Casimir bounds for spins 1/2 on a square bipyramid

All 6 sites have spin s = 1/2. H = Σ J Sᵢ·Sⱼ over 12 bonds:
J = 3 on 2–5, 3–6, 4–5
J = 2 on 1–2, 1–4, 1–5, 1–6, 2–3, 2–6, 3–4, 3–5, 4–6
Bound E₀, the lowest of its 64 energies, by splitting H into solvable pieces.

Bounds are rounded outwards (lower ones down, upper ones up). Gaps, the slack and its shares come from the printed numbers.

If H is a sum of pieces, E₀ is at least the sum of their lowest eigenvalues. S(A) sums the spins on the sites A, so S(A)² = Σ s(s+1) + 2Σ Sᵢ·Sⱼ. Two such spins of sizes a and b, coupled to c (written a ⊗ b → c), have S(A)·S(B) = [c(c+1) − a(a+1) − b(b+1)]/2. Images are under (2 4).

Minimizing each bond, E₀ ≥ −9×2×(1/2)×(1/2 + 1) − 3×3×(1/2)×(1/2 + 1) = −20.25. That would need S₁·S(2,4,5,6) = −4×0.75 = −3, below its minimum −1.5.

A star is a site with some of its neighbours. A linear program shares the couplings among stars:
  2 S₃·S(2,4,5,6) ≥ −2×(1/2)×(2 + 1) = −3
  S₆·S(1,2,3,4) ≥ −(1/2)×(2 + 1) = −1.5
  S₁·S(2,4,6) ≥ −(1/2)×(3/2 + 1) = −1.25
  S₂·S(1,5,6) ≥ −(1/2)×(3/2 + 1) = −1.25; likewise S₄·S(1,5,6)
  2 S₅·S(1,2,4) ≥ −2×(1/2)×(3/2 + 1) = −2.5
Pairs in several pieces get their full J: 2×1 = 2 on 1–2, 1–6, 2–6; 2 + 1 = 3 on 2–5, 3–6 (and pairs equivalent by symmetry). So E₀ ≥ −3 − 1.5 − 1.25 − 2×1.25 − 2.5 = −10.75. No weights do better: ⟨Sᵢ·Sⱼ⟩ = −0.5 on 1–2, 1–4, 2–5, 4–5; −0.25 on 1–5, 1–6, 2–3, 2–6, 3–4, 3–5, 4–6; −0.75 on 3–6 obeys all such inequalities at this energy. But it makes S(1,2,5)² = 2.25 + 2×(−2×0.5 − 0.25) = −0.25, below its minimum 0.75.

Adding triangles:
  0.5 S(1,2,5)² ≥ 0.5×(1/2)×(3/2) = 0.375; likewise S(1,4,5)²
  0.5 S(1,2,6)² ≥ 0.5×(1/2)×(3/2) = 0.375; likewise S(1,4,6)²
  0.5 S(2,3,5)² ≥ 0.5×(1/2)×(3/2) = 0.375; likewise S(3,4,5)²
  0.5 S(2,3,6)² ≥ 0.5×(1/2)×(3/2) = 0.375; likewise S(3,4,6)²
  S₅·S(2,4) ≥ −(1/2)×(1 + 1) = −1
  S₃·S₆ ≥ −(1/2)×(1/2 + 1) = −0.75
Pairs in several pieces get their full J: 2×1 = 2 on 1–2, 1–5, 1–6, 2–3, 2–6, 3–5; 3×1 = 3 on 2–5, 3–6 (and pairs equivalent by symmetry). Subtract the squares' s(s+1) terms, 12×0.75 = 9. So E₀ ≥ 2×0.375 + 2×0.375 + 2×0.375 + 2×0.375 − 1 − 0.75 − 9 = −7.75. Bicliques such as S(1,3)·S(2,4,5,6) gain nothing.

S(A)², S(B)² and S(A)·S(B) commute, so mixed pieces are solvable too, bonded or not:
  S(1,6)·S(2,3,4) + S(1,6)² + (1/6) S(2,3,4)² is least at 1 ⊗ 3/2 → 1/2: (−5/2) + 2 + (1/6)×(15/4) = 1/8
  2 S₅·S(2,3,4) + (1/3) S(2,3,4)² is least at 1/2 ⊗ 3/2 → 1: 2×(−5/4) + (1/3)×(15/4) = −5/4
  (1/2) S(1,2,5)² ≥ (1/2)×(1/2)×(3/2) = 3/8; likewise S(1,4,5)²
  (1/2) S(2,3,6)² ≥ (1/2)×(1/2)×(3/2) = 3/8; likewise S(3,4,6)²
  −S₁·S₃ ≥ −(1/2)×(1/2) = −1/4
  −S₂·S₄ ≥ −(1/2)×(1/2) = −1/4
Pairs in several pieces get their full J: 2×1 = 2 on 1–2, 1–5, 2–6; 1 − 1 = 0 on 1–3; 1 + 2/3 + 1/3 = 2 on 2–3; 2/3 + 1/3 − 1 = 0 on 2–4; 2 + 1 = 3 on 2–5; 3×1 = 3 on 3–6 (and pairs equivalent by symmetry). Subtract the squares' s(s+1) terms, (19/2)×(3/4) = 57/8. So E₀ ≥ 1/8 − 5/4 + 2×3/8 + 2×3/8 − 1/4 − 1/4 − 57/8 = −29/4.

Any state's mean energy bounds E₀ from above. A collinear state with 2, 3, 4 down frustrates 1–5, 1–6, 2–3, 3–4 and gives −3×0.75 − 5×0.5 + 4×0.5 = −2.75. In a coupled state Sᵢ acts as gᵢS(A) (projection theorem), with g = 1 at first. Joining A to B adds the energy K times the product S(A)·S(B), where K = Σ J gᵢgⱼ over the bonds between them:
  Align S(1,3) to 1: g = 1/2.
  Align S(2,4) to 1: g = 1/2.
  S(1,3) with S₆, 1 ⊗ 1/2 → 1/2: product (0.75 − 2 − 0.75)/2 = −1, K = 2×(1/2) + 3×(1/2) = 2.5, energy −2.5; g scales by (2 − 1)/0.75 = 4/3 and −1/3.
  S(1,3,6) with S₅, 1/2 ⊗ 1/2 → 1: product (2 − 0.75 − 0.75)/2 = 0.25, K = 2×2×(2/3) = 8/3, energy 2/3; g scales by 1/2 and 1/2.
  S(1,3,5,6) with S(2,4), 1 ⊗ 1 → 0: product (0 − 2 − 2)/2 = −2, K = 4×2×(1/3)×(1/2) + 2×3×(1/2)×(1/2) + 2×2×(−1/6)×(1/2) = 2.5, energy −5.
So E₀ ≤ −2.5 + 2/3 − 5 = −41/6, with S = 0.

method | certified E₀ | relative gap to −7.19044
12 bonds | ≥ −20.2500 | 182%
+ 66 stars | ≥ −10.7500 | 50%
+ 8 triangles | ≥ −7.7500 | 7.8%
+ 30 bicliques | ≥ −7.7500 | 7.8%
8 pieces as above | ≥ −7.2500 | 0.83%
SDP, ⟨O†O⟩ ≥ 0 for O linear in the spins (11 moments, <0.1 s) | ≥ −10.4740 | 46%
SDP, O quadratic (38 moments, <0.1 s) | ≥ −7.19045 | <0.001%
collinear | ≤ −2.7500 | 62%
coupled | ≤ −6.8333 | 5.0%
diagonalization (blocks ≤ 9, <0.1 s) | −7.19045 to −7.19044 | 0

Uncertified ⟨Sᵢ·Sⱼ⟩, averaged over images, in the ground state (coupled state in brackets): −0.390 (−0.333) on 1–2, 0.089 (0.167) on 1–5, −0.275 (−0.500) on 1–6, −0.145 (−0.333) on 2–3, −0.445 (−0.500) on 2–5, −0.021 (0.167) on 2–6, −0.096 (0.167) on 3–5, −0.580 (−0.500) on 3–6. The last split's slack, −7.19044 + 7.25 = 0.05956, divides among its pieces by how far their means in that state (from unrounded correlations) exceed their minima:
piece | mean | minimum | share with images
−S₁·S₃ | −0.2152 | −0.25 | 58%
0.5 S(1,2,5)² | 0.3797 | 0.375 | 16%
0.5 S(2,3,6)² | 0.3797 | 0.375 | 16%
2 S₅·S(2,3,4) + (1/3) S(2,3,4)² | −1.2459 | −1.25 | 7%
S(1,6)·S(2,3,4) + S(1,6)² + (1/6) S(2,3,4)² | 0.1270 | 0.125 | 3%
−S₂·S₄ | −0.25 | −0.25 | 0%

Diagonalization finds S = 0 for the ground state. It puts other total spins, led by 1, above −5.3486, so at least 1.84184 higher.